Ground-space overlaps and the gap of a qubit chain with a matrix-product ground state

On an infinite chain with the states |0⟩, |1⟩, Ω has amplitudes ⋯A(s₁)A(s₂)⋯, where
A(0) = [[1,1], [2,−1]]
A(1) = [[2,2], [0,1]]
In H = Σhᵢ, each h projects 3 adjacent sites on the kernel of their density matrix in Ω. Bound the bulk gap Δ.

All bounds are rounded outwards (lower ones down, upper ones up). Percentages come from the printed bounds.

The entries of A(s₁)A(s₂)A(s₃) give the 3-site states that occur in Ω:
(1,1): 3|000⟩ + 6|001⟩ + 8|010⟩ + 4|011⟩ + 6|100⟩ + 12|101⟩ + 16|110⟩ + 8|111⟩
(1,2): 3|000⟩ + 6|001⟩ − |010⟩ + 7|011⟩ + 6|100⟩ + 12|101⟩ − 2|110⟩ + 14|111⟩
(2,1): 6|000⟩ + 10|010⟩ + 8|011⟩ + 4|101⟩ + 2|110⟩
(2,2): −3|000⟩ + 3|001⟩ + |010⟩ + 11|011⟩ + 3|100⟩ + 3|101⟩ − |110⟩ + |111⟩
They span 4 of 8 dimensions. Products of length 2 span all 2×2 matrices and 3 sites have exactly 4 zero-energy states. So on any longer stretch those differ only by their end indices, and Ω is the infinite chain's only one.

Lower bounds. Let εₘ be the least nonzero level of m consecutive terms with open ends. Terms more than 2 apart commute, so their products are ≥ 0, and ‖h‖ ≤ 1. Squaring the block and adding its translates, as Knabe did, then gives Δ ≥ (mεₘ − 2²)/(m − 2). Gosset and Mozgunov's weights j(m + 1 − j) on the terms give (225/196)(ε₈ − 8/15) at m = 8. A semidefinite program also finds a γ for which H² − γH splits into positive m-term pieces and positive distant products, so Δ ≥ γ.
m | largest matrix | εₘ ≥ | Knabe | Gosset–Mozgunov | unknowns in the program | γ | seconds
3 | 32 | 0.8265 | none | none | 78 | 0.80270 | 0.01
4 | 64 | 0.8526 | none | none | 406 | 0.802945 | 0.07
5 | 128 | 0.8405 | 0.0675 | none | 1830 | 0.802986 | 1
6 | 256 | 0.8321 | 0.248 | 0.0492 | – | not run | 0.03
7 | 512 | 0.8262 | 0.356 | 0.221 | – | not run | 0.2
8 | 1024 | 0.8220 | 0.429 | 0.331 | – | not run | 1

The transfer map E(X) = ΣA(s)XA(s)ᵀ is [[5,5,5,5], [2,1,2,1], [2,2,1,1], [4,−2,−2,2]] on X₁₁,X₁₂,X₂₁,X₂₂. From (x + 1)(x − 10)(x² − 5) = 0 its top eigenvalue is λ = 10, with left eigenvector L = [[4,2], [2,3]] and right R = [[3,1], [1,1]]. The next in modulus is 2.24, so the correlation length is 0.668.

Inner products of n-site ground states are entries of Eⁿ:
E²: [[65,30,30,45], [20,13,12,15], [20,12,13,15], [20,10,10,20]]
E³: [[625,325,325,475], [210,107,108,155], [210,108,107,155], [220,90,90,160]]
E⁴: [[6325,3150,3150,4725], [2100,1063,1062,1575], [2100,1062,1063,1575], [2100,1050,1050,1600]]
E⁵: [[63125,31625,31625,47375], [21050,10537,10538,15775], [21050,10538,10537,15775], [21100,10450,10450,15800]]
They fix δ = ‖G_XY G_YZ − G_XYZ‖, where G projects on the zero-energy states of adjacent stretches X, Y, Z. Following Fannes, Nachtergaele and Werner, cover the chain by blocks XY of m terms, s = |X| = |Z| sites apart. Each is at least εₘ(1 − G), and those projectors add up to an operator with gap at least 1 − 2δ. Averaging over the s placements gives Δ ≥ (s/m)εₘ(1 − 2δ):
3+2+3 sites: δ ≤ 0.101, Δ ≥ (3/3)·0.8265·0.798 ≥ 0.659
3+3+3 sites: δ ≤ 0.0563, Δ ≥ (3/4)·0.8526·0.8874 ≥ 0.567
4+3+4 sites: δ ≤ 0.056, Δ ≥ (4/5)·0.8405·0.888 ≥ 0.597
4+4+4 sites: δ ≤ 0.00575, Δ ≥ (4/6)·0.8321·0.9885 ≥ 0.548
5+4+5 sites: δ ≤ 0.00575, Δ ≥ (5/7)·0.8262·0.9885 ≥ 0.583
5+5+5 sites: δ ≤ 0.00282, Δ ≥ (5/8)·0.8220·0.99436 ≥ 0.510
Nachtergaele's martingale method instead sorts an excitation by the leftmost site Z at which it leaves the ground space. If YZ has n sites and m terms, X is infinite and δ√n < 1, then Δ ≥ εₘ(1 − δ√n)²/m:
∞+4+1 sites: δ ≤ 0.00609, δ√5 ≤ 0.014, Δ ≥ 0.8265·0.986²/3 ≥ 0.267
∞+5+1 sites: δ ≤ 0.00327, δ√6 ≤ 0.009, Δ ≥ 0.8526·0.991²/4 ≥ 0.209
∞+6+1 sites: δ ≤ 0.000311, δ√7 ≤ 0.001, Δ ≥ 0.8405·0.999²/5 ≥ 0.167
∞+7+1 sites: δ ≤ 0.000164, δ√8 ≤ 0.001, Δ ≥ 0.8321·0.999²/6 ≥ 0.138
∞+8+1 sites: δ ≤ 0.000016, δ√9 ≤ 0.001, Δ ≥ 0.8262·0.999²/7 ≥ 0.117
∞+9+1 sites: δ ≤ 0.000009, δ√10 ≤ 0.001, Δ ≥ 0.8220·0.999²/8 ≥ 0.102

One site has density matrix [[75,79], [79,115]]/190. A single mode Σₓe^(ikx)(Oₓ − ⟨O⟩)Ω is orthogonal to Ω, so Δ is at most its energy f/S, where f and S are the Fourier sums over all x of ⟨O₀†HOₓ⟩ and of the connected Cₓ = ⟨O₀†Oₓ⟩. Cₓ and S come from unrounded values. Leaving out each O that repeats a bound:
O | ⟨O⟩ | C₀, C₁, C₂ | f | k | S | Δ ≤
|0⟩⟨0| | 15/38 | 345/1444, −594/9025, 0.0176 | 0.32075 − 0.046583 cos k + 0.017209 cos 2k | π | 0.41443 | 0.928
|0⟩⟨1| | 79/190 | 0.432, 772/9025, 0.00680 | 0.908 + 0.454 cos k + 0.00663 cos 2k | π | 0.272 | 1.70
|1⟩⟨0| | 79/190 | 0.222, 772/9025, 0.00680 | 0.3297 + 0.2416 cos k + 0.01722 cos 2k | 0 | 0.4122 | 1.43
Optimizing a plane wave of one tensor that replaces the A's on 1, 2, 3, 4, 5, 6 sites (4, 8, 16, 32, 64, 128 parameters, 0.05 s) gives Δ ≤ 0.802998, 0.802997, 0.802989, 0.802989, 0.802989, 0.802989 at k = π.

So 0.802986 ≤ Δ ≤ 0.802989, a width of under 0.001% of the upper bound. Overlapping blocks reach 82% of the upper bound, and the martingale method 33%.